One proton and eight neutrons in the 0g9/2 shell with J = 0 and J = 9 pairing: bounds on the lowest I = 13/2, T = 7/2 level

One proton and eight neutrons occupy one j = 9/2 orbit, a finite basis of 20 states, as in the simplest model of ⁸⁹Nb on a ⁸⁰Zr core. In MeV,
H = −n₀ − 0.5 n₉,
where n_J counts the pairs of angular momentum J = 0, …, 9 (isospin 1 for even J, 0 for odd). Bound E, the lowest of the four levels with total spin I = 13/2 and isospin T = 7/2.

Bounds are rounded outwards (lower ones down, upper ones up), and the certificate's collected terms down. Gaps and percentages come from the printed numbers.

⟨H⟩ depends only on the mean n_J ≥ 0, so minimizing it under any conditions that every state obeys bounds E from below. There are 9·8/2 = 36 pairs, so E ≥ 36·(−1) = −36. Written as a sum over pairs, T² fixes Y = n₀ + n₂ + n₄ + n₆ + n₈ at T(T + 1)/2 + 3·9·7/8 = 63/2. Likewise I² fixes X = 2 n₁ + 6 n₂ + 12 n₃ + 20 n₄ + 30 n₅ + 42 n₆ + 56 n₇ + 72 n₈ + 90 n₉ at I(I + 1) + 9·7·j(j + 1) = 195/4 + 6237/4 = 1608. These sum rules give −17.05, at n₀ = 355/24, n₈ = 401/24 and n₉ = 9/2.

The square of the rank-k multipole operator (k = 2, …, 9) can't be negative. Recoupled into pairs, it is G_k = 9 + 2 Σ R_k(J) n_J ≥ 0, with R_k(J) = −10(−1)^J{9/2 9/2 J; 9/2 9/2 k} (a 6j symbol). The isovector one (k ≥ 1) is G′_k = 27 + 2 (Σ_(J even) − 3 Σ_(J odd)) R_k(J) n_J ≥ 0. The SO(5) quasi-spin Casimir gives n₀ = [(9 − v)(17 − v)/4 + t(t + 1) − 63/4]/10 at seniority v and reduced isospin t. State counting allows (v, t) = (3, 3/2) and (3, 1/2), with n₀ = 9/10 and 3/5, so 3/5 ≤ n₀ ≤ 9/10.

Of these 19 inequalities the minimum violates ten. Each step imposes the violated one that raises the bound most. Only the closest runners-up are named, and bounds come from the unrounded minima.
1. Imposing n₀ ≤ 9/10 gives E ≥ −3.15, at n₀ = 9/10, n₄ ≈ 3.74, n₆ = 591/22 and n₉ = 9/2. In its place, G₅ (which was −28) would give −6.51, G₉ (which was −21) would give −8.15 and G₃ (which was −34) would give −9.01.
2. G′₁ = 27 − (198 n₀ − 570 n₁ + 174 n₂ − 450 n₃ + 118 n₄ − 234 n₅ + 30 n₆ + 78 n₇ − 90 n₈ + 486 n₉)/99 is −9.5 there. Imposing G′₁ ≥ 0 gives E ≥ −2.82, at n₀ = 9/10, n₁ ≈ 0.667, n₂ ≈ 0.653, n₆ ≈ 29.95 and n₉ ≈ 3.83. In its place, G₂ (which was −10) would give no gain, G₆ (which was −9.1) would give no gain and G₇ (which was −10) would give no gain.
3. G₂ = 9 + (66 n₀ + 58 n₁ + 43 n₂ + 23 n₃ + n₄ − 19 n₅ − 32 n₆ − 32 n₇ − 12 n₈ + 36 n₉)/33 is −12.0 there. Imposing G₂ ≥ 0 gains nothing, but moves the minimum to n₀ = 9/10, n₁ ≈ 0.667, n₂ ≈ 4.66, n₆ ≈ 21.12, n₈ ≈ 4.81 and n₉ ≈ 3.83.
4. G₆ = 9 + (858 n₀ + 130 n₁ − 416 n₂ − 160 n₃ + 328 n₄ + 104 n₅ − 365 n₆ + 247 n₇ − 75 n₈ + 9 n₉)/429 is −12 there. Imposing G₆ ≥ 0 gains nothing, but moves the minimum to n₀ = 9/10, n₁ ≈ 0.667, n₂ ≈ 1.35, n₄ ≈ 6.89, n₆ ≈ 16.48, n₈ ≈ 5.89 and n₉ ≈ 3.83.
5. G₇ = 9 − (43758 n₀ − 5746 n₁ − 21216 n₂ + 11424 n₃ + 11288 n₄ − 19176 n₅ + 12597 n₆ − 4603 n₇ + 927 n₈ − 81 n₉)/21879 is −4.6 there. Imposing G₇ ≥ 0 gains nothing, but moves the minimum to n₀ = 9/10, n₁ ≈ 0.667, n₂ ≈ 3.60, n₄ ≈ 6.15, n₆ ≈ 12.80, n₈ ≈ 8.05 and n₉ ≈ 3.83.
Now all 19 hold, and G₂ is no longer tight. For a certificate, subtract the conditions with rounded multipliers, collect terms, and give all 36 pairs the lowest coefficient:
H ≥ H − (9/10 − n₀) − 0.03516 G′₁ − 0.2699 (Y − 63/2) + 0.00142 (X − 1608)
≥ 4.3691 − 0.1996 n₀ − 0.1996 n₁ − 0.1996 n₂ − 0.1428 n₃ − 0.1996 n₄ − 0.0406 n₅ − 0.1997 n₆ + 0.1072 n₇ − 0.1997 n₈ − 0.1996 n₉
≥ 4.3691 − 36·0.1997 ≥ −2.83. The unrounded certificate, which isn't printed, proves the stronger −2.82.
Leaving out one group at a time, the linear program falls to −3.98 without seniority and to −3.15 without the G′_k, and can spare the even-rank G_k or the odd-rank G_k.

Trial states in this sector bound E from above. One of greatest G₂, with n_J ≈ 0.69, 0.30, 4.38, 0.75, 6.21, 0.46, 8.44, 1.11, 11.78, 1.88, gives E ≤ −1.63. The best I = 13/2, T = 7/2 vector in 16 determinants (30 ms), with n_J ≈ 0.79, 0.32, 4.25, 0.53, 6.14, 0.69, 8.56, 1.17, 11.76, 1.78, gives E ≤ −1.68. The best vector's excess of 1.15 MeV over −2.83 comes from the certificate's terms (multiplier times value in the unrounded state), led by 0.03516·15.0 for G′₁ (46%), 0.3069·1.17 for n₇ (31%), 0.1591·0.691 for n₅ (10%), 1·0.105 for (9/10 − n₀) (9%) and 0.0569·0.531 for n₃ (3%). The other 1% is rounding and smaller terms.

For O of the form a†a†a† (T1) or a†a†a (T2), the three-body terms of O†O + OO† ≥ 0 cancel, which leaves 49 matrix conditions on the n_J, of size ≤ 10. Another minimum of the linear program violates 20, above all T2 at rank 11/2 and isospin 1/2. That one implies −9 n₀ + 75 n₁ − 28 n₂ + 117 n₃ − 18 n₄ + 88 n₅ + 2 n₆ + 21 n₇ + 22 n₈ − 59 n₉ ≥ 0, where step 5 has −193, and this cut alone gives −2.45. With all 49, a minimum (uncertified) has n_J ≈ 0.90, 0.33, 4.32, 0.71, 6.46, 0.59, 8.37, 0.24, 11.44, 2.64.
conditions | E ≥ | gap | time
sum rules | −17.05 | 1537% | <1 ms
linear program | −2.82 | 114% | 3 ms
+ T1 | −2.65 | 97% | 20 ms
+ T2 | −2.22 | 54% | 60 ms
Gaps to the upper bound are shares of the 1 MeV spread of the pair energies. So −2.22 ≤ E ≤ −1.68 MeV, with the lower bound from the T2 row, whose own certificate isn't printed.

Nearby spins have these numbers of levels, two lower bounds and upper bound.
I | levels | linear program | + T1, T2 | E ≤
5/2 | 3 | −2.76 | −2.19 | −1.65
7/2 | 4 | −2.77 | −2.19 | −1.51
9/2 | 4 | −3.59 | −2.91 | −2.51
11/2 | 4 | −2.80 | −2.21 | −1.66
13/2 | 4 | −2.82 | −2.22 | −1.68
15/2 | 3 | −2.84 | −2.23 | −1.80
17/2 | 3 | −2.87 | −2.25 | −1.78
19/2 | 2 | −2.59 | −1.95 | −1.54
The lowest T = 7/2 level lies at or below −2.51. Run on all 13 possible spins, listed or not, the linear program leaves 3/2 ≤ I ≤ 25/2 for it, the least bound among the rest being −2.45 at I = 1/2. Adding T1 and T2 proves that I = 9/2, the least bound among the rest being −2.45 at I = 1/2, where only the linear program was run.